Consistent marginals for the spin-5/2 Heisenberg chain with single-ion anisotropy and off-diagonal exchange

Each site n ∈ ℤ has a spin Sₙ of length 5/2 (ħ = 1), and

H = Σₙ [Sₙ·Sₙ₊₁ + 0.5 (Sᶻₙ)² + SᶻₙSˣₙ₊₁ + SˣₙSᶻₙ₊₁].

Bound the ground-state energy per site, e, by requiring a cluster's density matrix to look translation invariant.

Gaps and percentages come from the printed, rounded numbers, unless stated otherwise.

On S₁S₂S₃, sharing each term equally among its copies gives

K = (1/2) (S₁·S₂ + S₂·S₃ + Sᶻ₁Sˣ₂ + Sˣ₁Sᶻ₂ + Sᶻ₂Sˣ₃ + Sˣ₂Sᶻ₃) + (1/6) [(Sᶻ₁)² + (Sᶻ₂)² + (Sᶻ₃)²],

whose translates add up to H. The lowest of the 216 levels of K is −10.9370. So e ≥ −10.9370 (bounds are verified and rounded outwards). Averaged over translations, the true state has the same reduced density matrix (marginal) on S₁S₂ and S₂S₃, and minimizing ⟨K⟩ under that condition raises the bound to −10.8940. To see what matters, each row below requires one more operator to have the same mean on all its copies in the cluster. Each was picked for its gain and simplicity, from up to 13 tried at that step. Any last rows that gained almost nothing are left out.

operator | copies' means in the previous optimal density matrix | e ≥ | part of the full gain so far | lost if only this row is dropped (from unrounded values)
(Sᶻₙ)² | 2.95, 3.30, 2.95 | −10.9226 | 33% | 7%
(Sˣₙ)² | 4.182, 4.157, 4.182 | −10.9223 | 34% | 6%
SᶻₙSˣₙ₊₁ | −2.876, −2.863 | −10.9220 | 35% | 5%
SᶻₙSˣₙ₊₁ + SˣₙSᶻₙ₊₁ | −5.729, −5.752 | −10.9192 | 41% | 2%
Sᶻₙ(Sᶻₙ₊₁)³ | −11.567, −11.531 | −10.9190 | 42% | 1%
Sˣₙ(Sᶻₙ₊₁)³ | −12.057, −11.998 | −10.9186 | 43% | 0.9%

The multipliers of these conditions add terms that cancel between translates. Rounded, they give the certificate

K′ = 0.5 S₁·S₂ + 0.5 S₂·S₃ + 0.01 (Sᶻ₁)² + 0.31 (Sᶻ₂)² + 0.18 (Sᶻ₃)² + 0.67 (Sᶻ₁Sˣ₂ + Sˣ₁Sᶻ₂) + 0.33 (Sᶻ₂Sˣ₃ + Sˣ₂Sᶻ₃) + 0.16 (Sˣ₁)² − 0.32 (Sˣ₂)² + 0.16 (Sˣ₃)² − 0.39 Sᶻ₁Sˣ₂ + 0.39 Sᶻ₂Sˣ₃ − 0.02 Sᶻ₁(Sᶻ₂)³ + 0.02 Sᶻ₂(Sᶻ₃)³ − 0.01 Sˣ₁(Sᶻ₂)³ + 0.01 Sˣ₂(Sᶻ₃)³.

The lowest of the 216 levels of K′ is −10.9196. So e ≥ −10.9196. The last row's −10.9186 uses the multipliers before rounding, and the full −10.8940 uses all the conditions, in separate certificates.

Matrix-product states of bond dimension χ give e ≤ −10.872 (χ = 2) and −10.873 (χ = 4 to 32). The best product state found has −10.760, so the correlation energy is about 0.113. The table's three lower bounds impose no condition, equal means for the terms of H, and equal marginals. The gap from the third to −10.873 is given relative to the correlation energy.

cluster | states | no condition | terms of H | marginals | gap | time
S₁S₂ | 36 | −11.034 | −11.034 | −11.034 | 142% | 0.3 s
S₁S₂S₃ | 216 | −10.9370 | −10.9226 | −10.8940 | 19% | 0.9 s

Hence −10.8940 ≤ e ≤ −10.873. The lower bound comes from the marginals on S₁S₂S₃, by a separate certificate that is not printed. On S₁S₂S₃, operators outside H close 58% of the gap left at −10.9226.

uncertified mean | optimum on 3 spins | trial state
Sₙ·Sₙ₊₁ | −6.655 | −6.598
(Sᶻₙ)² | 3.137 | 3.151
SᶻₙSˣₙ₊₁ + SˣₙSᶻₙ₊₁ | −5.807 | −5.852
(Sˣₙ)² | 4.172 | 4.187
SᶻₙSˣₙ₊₁ | −2.903 | −2.926
Sᶻₙ(Sᶻₙ₊₁)³ | −11.336 | −11.355
Sˣₙ(Sᶻₙ₊₁)³ | −12.249 | −12.395

The optimum has entropy 1.00 bits on S₁S₂S₃ but 1.14 on S₁S₂, a drop that no translation-invariant state can have.

With coefficient g on O = SᶻₙSˣₙ₊₁ + SˣₙSᶻₙ₊₁, equal marginals within S₁S₂ and freshly optimized trial states with χ ≤ 16 give:

g | e ≥ | e ≤ | product state | gap | ⟨O⟩ at the optimum | in the trial state
0.25 | −7.931 | −6.946 | −6.409 | 183% | −1.893 | −3.786
0.5 | −8.644 | −8.090 | −7.761 | 168% | −3.735 | −5.113
1 | −11.034 | −10.873 | −10.760 | 142% | −5.446 | −5.852
1.5 | −13.904 | −13.867 | −13.841 | 142% | −5.954 | −6.090
2 | −16.94491 | −16.94426 | −16.94379 | 138% | −6.190 | −6.205